6 repelling beads joined by 11 springs

Classical beads a to f move in a plane. Each of the springs ab, ac, ae, af, bc, bd, be, bf, cd, de, df has the energy r²/2, and each of the 15 pairs of beads adds −ln r, r being their distance. Springs can cross. Enclose the lowest energy E₀.

Bounds are rounded outwards (lower ones down, upper ones up), the best c down, and energies in other dimensions up. Unless stated otherwise, gaps come from the printed bounds, and shares of the gap are rounded so that they add up.

For any w > 0, −ln r ≥ m(w) − wr²/2 with m = (1 + ln w)/2, and equality at w = 1/r². Giving each pair a weight w leaves Σ m(w) plus a quadratic form in the positions, with the matrix Ω = L − L(w), where L is the springs' graph Laplacian and L(w) that of the weights. So Ω ⪰ 0 proves E₀ ≥ Σ m(w).

Equal weights. The degrees are 4, 5, 3, 4, 3, 3, and det(λ − L) = λ(λ − 3)²(λ − 4)(λ − 6)². Its lowest nonzero root, 3, must cover the eigenvalue 6w of L(w), so w = 0.5 and E₀ ≥ 2.30.

Paths. There are 11, 4 pairs at graph distances D = 1, 2. Try w = c/D². By Cauchy–Schwarz a pair's r² is at most D times the sum of r² along a shortest path, so it loads each spring there by c/D, shared equally among such paths. The loads, divided by c, are
ac ae af cd de df: 1 + (11/12)/2 = 1.4583
bc be bf: 1 + (2/3)/2 = 1.3333
ab bd: 1 + (1/4)/2 = 1.125
Loads up to 1 keep Ω ⪰ 0, so c ≈ 0.6857. The unrounded c gives m ≈ 0.3114, −0.3818 and E₀ ≥ 1.89. Testing Ω directly allows c = 0.8, for 3.05.

Free weights. E is convex in the Gram matrix of the beads, so its minimum in 5 dimensions is easy to find, and its unrounded distances give the best w, here rounded down.
pairs | D | r | w | m | r in 2D
ab bd | 1 | 0.903 | 1.22 | 0.5994 | 0.78
ac ae af cd de df | 1 | 1.270 | 0.619 | 0.2602 | 0.93–1.67
bc be bf | 1 | 1.109 | 0.813 | 0.3965 | 1.02–1.11
ad | 2 | 1.478 | 0.457 | 0.1085 | 1.53
ce cf ef | 2 | 1.780 | 0.315 | −0.0776 | 1.27–2.01
Ω has the diagonal 0.466, 0.121, 0.319, 0.466, 0.319, 0.319, and exact elimination finds only the positive pivots 0.466, 0.02, 0.005, 0.01, 0.002. So E₀ ≥ 3.82. Weights of 14 digits (<0.01 s) give 3.83, and with the best of 150 descents in 2D,
3.83 ≤ E₀ ≤ 4.47.

Relative to the spring energy, which the virial theorem fixes at 7.5, the gap is 29% with equal weights, 34% with paths, 19% with the best c and 8.5% with free weights. The relaxed optimum spans 4 dimensions (numerically), with Σx² = 1.58, 1.58, 1.09, 0.187 along its principal axes. The trial has Σx² = 2.53, 1.98. Of the gap, from unrounded values, 15.0% is the quadratic form Ω, and the tangents lose 85.0%, led by the rows of ac (55.7%), ce (20.2%) and ab (6.7%). The best energies found in 1D (7.07) and in 3D (3.89) obey the same bound.